A rotating quantum dot: 7 spin-polarized electrons with angular momentum 21 at coupling 1/4

In the 2D continuum and in oscillator units, 7 spin-polarized electrons have H = Σ (pᵢ² + rᵢ²)/2 + Σ 1/(4rᵢⱼ), with 21 pairs. Bound the lowest energy E with total angular momentum 21.

Final and intermediate bounds are rounded outwards (lower ones down, upper ones up), with their coefficients rounded in the safe direction. Gaps come from the printed bounds.

1. No repulsion. Angular momentum 21 takes at least 21 quanta, so E ≥ 21 + 7 = 28.

2. A tangent. 1/r is convex in r², so 1/r ≥ 3/(2d) − r²/(2d³) for any d > 0, which leaves a solvable oscillator. The sum of rᵢⱼ² is the particle number times the sum of squared distances from the centre of mass, so only the relative modes soften, to a frequency Ω. Here Ω² = 1 − 1.75/d³ and the constant is 7.875/d. The 21 quanta cost 1 each in the centre of mass and Ω < 1 otherwise, so with zero-point motion the oscillators give at least 1 + 27Ω. At and near the optimized d:
d = 2.7: Ω = √(1 − 1.75/2.7³) ≥ 0.9545 and E ≥ 1 + 27·0.9545 + 7.875/2.7 ≥ 29.6881
d = 3.05: Ω = √(1 − 1.75/3.05³) ≥ 0.9686 and E ≥ 1 + 27·0.9686 + 7.875/3.05 ≥ 29.7341
d = 3.8: Ω = √(1 − 1.75/3.8³) ≥ 0.9839 and E ≥ 1 + 27·0.9839 + 7.875/3.8 ≥ 29.6376

3. The hyperradius. With ρ² = Σ rᵢⱼ²/7, convexity bounds the repulsion by g/ρ, where g = (1/4)·21^(3/2)/√7 ≥ 9.0932. States with exactly 21 quanta have densities ρʲexp(−ρ²) with j ≤ 53, so ⟨ρ⟩ ≤ Γ(55/2)/Γ(27) ≤ 5.1722, and the others lie at least 2 higher. By Bazley's projection, E ≥ 28 + min(9.0932/5.1722, 2) ≥ 29.7580.

4. A determinant. Fill the unit oscillator's orbitals, labelled by right and left circular quanta: (0,0) (1,0) (2,0) (3,0) (4,0) (5,0) (6,0) for all spins parallel. The pair distribution follows from the form factors ⟨a|e^(ik·r)|b⟩, quoted without e^(−x/2), where x = k²/2. Each mode contributes the Laguerre polynomial Lₙ(y) on the diagonal, and the squared modulus (m!/n!)y^(n−m)[Lₘ^(n−m)(y)]² between m < n quanta, with y = x/2.
The diagonal form factors sum to 7 − 21x/2 + 35x²/8 − 35x³/48 + 7x⁴/128 − 7x⁵/3840 + x⁶/46080, whose square is 49 − 147x + 343x²/2 − 1225x³/12 + 1127x⁴/32 − 1813x⁵/240 + 6041x⁶/5760 − 1477x⁷/15360 + 287x⁸/49152 − 511x⁹/2211840 + 7x¹⁰/1228800 − 7x¹¹/88473600 + x¹²/2123366400.
Exchange removes the sum of all squared moduli, 7 + 21x²/4 − 35x³/8 + 455x⁴/192 − 287x⁵/384 + 3437x⁶/23040 − 59x⁷/3072 + 397x⁸/245760 − 97x⁹/1105920 + 131x¹⁰/44236800 − x¹¹/17694720 + x¹²/2123366400.
Halving the rest, Σ⟨e^(ik·rᵢⱼ)⟩ = (21 − 147x/2 + 665x²/8 − 2345x³/48 + 6307x⁴/384 − 13069x⁵/3840 + 2303x⁶/5120 − 197x⁷/5120 + 173x⁸/81920 − 317x⁹/4423680 + 121x¹⁰/88473600 − x¹¹/88473600)e^(−x). By Fourier transformation, xʲe^(−x) adds to ⟨rˢ⟩ the Gaussian's value times (−s/2)(1 − s/2)…(j − 1 − s/2).
In Σ⟨1/rᵢⱼ⟩ the powers of x count as 1, 1/2, 3/4, 15/8, … times √(π/2), which gives (21 − 147/4 + 1995/32 − 11725/128 + 220745/2048 − 823347/8192 + 4787937/65536 − 5324319/131072 + 70135065/4194304 − 80915835/16777216 + 117366249/134217728 − 20369349/268435456)·√(π/2) ≤ 9.2815.
No particle can lose a quantum, so the centre of mass is in its ground state, and the relative motion has the oscillator energy 21 + 6 = 27, half of it kinetic.

5. The upper bound. Stretching only the relative coordinates by t gives ⟨H⟩ ≤ 1 + 27/(2t²) + 27t²/2 + 2.3204/t. At t = 1.02, E ≤ 30.2961.

Result: 29.7580 ≤ E ≤ 30.2961. Relative to the trial energy's rise above step 1, 2.2961, the gaps are 24.5% (tangent) and 23.4% (hyperradius).

The single tangent and the same determinant at other couplings, with gaps relative to the upper bound's rise above 28:
Coupling 0.05: 28.34942 ≤ 1 + 27·√(1 − 0.35/3³) + 1.575/3 ≤ E ≤ 1 + (27/2)(1.004² + 1/1.004²) + 0.464075/1.004 ≤ 28.46309, a gap of 24.5%
Coupling 0.15: 29.0447 ≤ 1 + 27·√(1 − 1.05/3³) + 4.725/3 ≤ E ≤ 1 + (27/2)(1.013² + 1/1.013²) + 1.392225/1.013 ≤ 29.3834, a gap of 24.5%
Coupling 0.375: 30.5935 ≤ 1 + 27·√(1 − 2.625/3.1³) + 11.8125/3.1 ≤ E ≤ 1 + (27/2)(1.03² + 1/1.03²) + 3.4805625/1.03 ≤ 31.4264, a gap of 24.3%
Coupling 0.625: 32.289 ≤ 1 + 27·√(1 − 4.375/3.1³) + 19.6875/3.1 ≤ E ≤ 1 + (27/2)(1.05² + 1/1.05²) + 5.8009375/1.05 ≤ 33.654, a gap of 24.1%
Coupling 1.25: 36.420 ≤ 1 + 27·√(1 − 8.75/3.2³) + 39.375/3.2 ≤ E ≤ 1 + (27/2)(1.1² + 1/1.1²) + 11.601875/1.1 ≤ 39.040, a gap of 23.7%

Second case. 7 electrons (6 up, 1 down) have H = Σ (pᵢ² + rᵢ²)/2 + Σ 1/(4rᵢⱼ), with 21 pairs.

1. No repulsion. As in the last case.

2. A tangent. As in the last case.

3. The hyperradius. As in the last case.

4. A determinant. Fill the unit oscillator's orbitals, labelled by right and left circular quanta: (1,0) (2,0) (3,0) (4,0) (5,0) (6,0) for spin up; (0,0) for spin down.
The diagonal form factors sum to 7 − 21x/2 + 35x²/8 − 35x³/48 + 7x⁴/128 − 7x⁵/3840 + x⁶/46080, whose square is 49 − 147x + 343x²/2 − 1225x³/12 + 1127x⁴/32 − 1813x⁵/240 + 6041x⁶/5760 − 1477x⁷/15360 + 287x⁸/49152 − 511x⁹/2211840 + 7x¹⁰/1228800 − 7x¹¹/88473600 + x¹²/2123366400.
Exchange removes the sum of all squared moduli, 6 − x + 5x² − 53x³/12 + 227x⁴/96 − 359x⁵/480 + 859x⁶/5760 − 59x⁷/3072 + 397x⁸/245760 − 97x⁹/1105920 + 131x¹⁰/44236800 − x¹¹/17694720 + x¹²/2123366400 (spin up) and 1 (spin down).
Halving the rest, Σ⟨e^(ik·rᵢⱼ)⟩ = (21 − 73x + 333x²/4 − 293x³/6 + 1577x⁴/96 − 3.403125x⁵ + 2591x⁶/5760 − 197x⁷/5120 + 173x⁸/81920 − 317x⁹/4423680 + 121x¹⁰/88473600 − x¹¹/88473600)e^(−x).
In Σ⟨1/rᵢⱼ⟩ the powers of x count as 1, 1/2, 3/4, 15/8, … times √(π/2), which gives (21 − 73/2 + 999/16 − 1465/16 + 55195/512 − 205821/2048 + 598521/8192 − 5324319/131072 + 70135065/4194304 − 80915835/16777216 + 117366249/134217728 − 20369349/268435456)·√(π/2) ≤ 9.7967.
Its centre of mass isn't in the ground state, so the determinant is kept whole, with the oscillator energy 28, half of it kinetic.

5. The upper bound. Stretching that state by t gives ⟨H⟩ ≤ 14/t² + 14t² + 2.4492/t. At t = 1.022, E ≤ 30.4231.

Result: 29.7580 ≤ E ≤ 30.4231. Relative to the trial energy's rise above step 1, 2.4231, the gaps are 28.4% (tangent) and 27.4% (hyperradius).

The single tangent and the same determinant at other couplings, with gaps relative to the upper bound's rise above 28:
Coupling 0.05: 28.34942 ≤ 1 + 27·√(1 − 0.35/3³) + 1.575/3 ≤ E ≤ 14(1.004² + 1/1.004²) + 0.489835/1.004 ≤ 28.48878, a gap of 28.5%
Coupling 0.15: 29.0447 ≤ 1 + 27·√(1 − 1.05/3³) + 4.725/3 ≤ E ≤ 14(1.013² + 1/1.013²) + 1.469505/1.013 ≤ 29.4600, a gap of 28.4%
Coupling 0.375: 30.5935 ≤ 1 + 27·√(1 − 2.625/3.1³) + 11.8125/3.1 ≤ E ≤ 14(1.03² + 1/1.03²) + 3.6737625/1.03 ≤ 31.6158, a gap of 28.3%
Coupling 0.625: 32.289 ≤ 1 + 27·√(1 − 4.375/3.1³) + 19.6875/3.1 ≤ E ≤ 14(1.05² + 1/1.05²) + 6.1229375/1.05 ≤ 33.965, a gap of 28.1%
Coupling 1.25: 36.420 ≤ 1 + 27·√(1 − 8.75/3.2³) + 39.375/3.2 ≤ E ≤ 14(1.1² + 1/1.1²) + 12.245875/1.1 ≤ 39.643, a gap of 27.7%

Those upper bounds use this case's own determinant. H doesn't involve spin, so every level of the more polarized first case also occurs here, and its upper bounds carry over. At coupling 1/4 that improves 30.4231 to E ≤ 30.2961.